A parabolic quantum dot with Rashba coupling in a magnetic field

An electron in the continuum plane has H = ½π² + 4.5r² + 1.5(σ_xπ_y − σ_yπ_x) + σ_z, with π = p + 1.25(−y, x) for a field B = 2.5, Pauli matrices σ and ħ = m = e = 1. Enclose E, the lowest level with J = L_z + σ_z/2 = −3/2.

Bounds, including intermediate ones, are rounded outwards (lower ones down, upper ones up). Relative gaps and percentages come from the printed numbers.

The Fock–Darwin frequencies are Ω = √(9 + 1.5625) = 3.25 and Ω ± B/2 = 4.5 and 2. With n₊ and n₋ circular quanta, L_z = n₊ − n₋ and the energy is 3.25 + 4.5n₊ + 2n₋ + σ_z. The coupling raises n₊ while turning ↑ to ↓, with the squared element (1.5·4.5)²(n₊ + 1)/3.25 = (729/52)(n₊ + 1), and raises n₋ while turning ↓ to ↑, with (36/13)(n₋ + 1). The sector is a chain with energies aᵢ and bonds bᵢ from i to i + 1:
i | n₊, n₋, spin | aᵢ | bᵢ²
0 | 0, 1, ↓ | 4.25 | 72/13
1 | 0, 2, ↑ | 8.25 | 729/52
2 | 1, 2, ↓ | 10.75 | 108/13
3 | 1, 3, ↑ | 14.75 | 729/26
4 | 2, 3, ↓ | 17.25 | 144/13
5 | 2, 4, ↑ | 21.25 | 2187/52
6 | 3, 4, ↓ | 23.75 | 180/13
7 | 3, 5, ↑ | 27.75 | 729/13

Read as a gauge field, the coupling costs 2.25, and the diamagnetic inequality gives H ≥ 3 − 2.25 − 1 = −0.25. Completing a square on each mode instead leaves 3.25 + 1 − 81/26 for ↑ and 3.25 − 1 − 18/13 for ↓, so H ≥ 45/52.

Cutting the chain gives upper bounds. For lower bounds, Cauchy–Schwarz trades each bond b of the tail for shifts −w and −b²/w of its two sites. If the tail then stays above ε, there are at most as many levels below ε as negative pivots dᵢ = aᵢ − ε − bᵢ²/dᵢ₊₁.

Keep 3 sites, with w alternating between 0.85 and 2.2 from b₂ on. Site 3 becomes 14.75 − 2.2 − (108/13)/0.85 ≥ 2.776, and site 4 becomes 17.25 − 0.85 − (729/26)/2.2 ≥ 3.655. Every two sites these rise by 3.2 and 0.13. At ε = 2.708:
  d₂ = 8.042 − 0.85 ≈ 7.192
  d₁ = 5.542 − (729/52)/7.192 ≈ 3.59272
  d₀ = 1.542 − (72/13)/3.59272 ≈ 0.00042
With no negative pivots, E ≥ 2.708. The plain cut at ε = 2.765 has
  d₂ = 7.985
  d₁ = 5.485 − (729/52)/7.985 ≈ 3.7293
  d₀ = 1.485 − (72/13)/3.7293 ≈ −0.00012
With one negative pivot, E ≤ 2.765.

Keep 6 sites, with w alternating between 2.2 and 0.61 from b₅ on. Site 6 becomes 23.75 − 0.61 − (2187/52)/2.2 ≥ 4.022867, and site 7 becomes 27.75 − 2.2 − (180/13)/0.61 ≥ 2.851387. Every two sites these rise by 0.13 and 2.0. At ε = 2.709824:
  d₅ = 18.540176 − 2.2 ≈ 16.340176
  d₄ = 14.540176 − (144/13)/16.340176 ≈ 13.86228103
  d₃ = 12.040176 − (729/26)/13.86228103 ≈ 10.01753186
  d₂ = 8.040176 − (108/13)/10.01753186 ≈ 7.21086071
  d₁ = 5.540176 − (729/52)/7.21086071 ≈ 3.59599328
  d₀ = 1.540176 − (72/13)/3.59599328 ≈ 0.00000028
With no negative pivots, E ≥ 2.709824. The plain cut at ε = 2.709896 has
  d₅ = 18.540104
  d₄ = 14.540104 − (144/13)/18.540104 ≈ 13.942647
  d₃ = 12.040104 − (729/26)/13.942647 ≈ 10.029118
  d₂ = 8.040104 − (108/13)/10.029118 ≈ 7.2117468
  d₁ = 5.540104 − (729/52)/7.2117468 ≈ 3.59616016
  d₀ = 1.540104 − (72/13)/3.59616016 ≈ −0.00000025
With one negative pivot, E ≤ 2.709896.

In exact arithmetic, with gaps relative to the oscillator energy 3.25:
sites | first w | lower | upper | relative gap | seconds
1 | 1.7 | 2.5 | 4.3 | 0.55 | 0.04
2 | 2.2 | 2.63 | 3.17 | 0.17 | 0.05
3 | 0.85 | 2.708 | 2.765 | 0.018 | 0.05
4 | 2.2 | 2.708 | 2.720 | 0.0037 | 0.04
5 | 0.68 | 2.70982 | 2.71040 | 1.8e-4 | 0.05
6 | 2.2 | 2.709824 | 2.709896 | 2.2e-5 | 0.04
8 | 2.2 | 2.70982940 | 2.70982961 | 6.5e-8 | 0.04

The eigenstate's weights on sites 0 to 5 are about 0.64317, 0.27547, 0.07427, 0.00615, 9.0e-4 and 3.7e-5 (uncertified). They give ⟨σ_z⟩ ≈ −0.437. Second-order perturbation theory from site 0 gives 4.25 − (72/13)/4 ≈ 2.865, which is above the best upper bound by 4.8% of 3.25.

The lowest level at six values of J:
J | without the coupling | lower | upper
3/2 | 8.75 | 4.41582 | 4.41583
1/2 | 4.25 | 1.41055 | 1.41056
−1/2 | 2.25 | 1.29792 | 1.29793
−3/2 | 4.25 | 2.70982 | 2.70983
−5/2 | 6.25 | 4.23915 | 4.23917
−7/2 | 8.25 | 5.83391 | 5.83392
Of these, J = −1/2 is the lowest. Any other J has n₊ ≥ 2 or n₋ ≥ 4, so its quanta carry at least 8. Completing squares with a share 0.6 of that energy absorbs the coupling, and leaves at least 3.25 + 0.4·8 + min(1 − (81/26)/0.6, −1 − (18/13)/0.6) ≥ 2.257, so J = −1/2 is the ground state.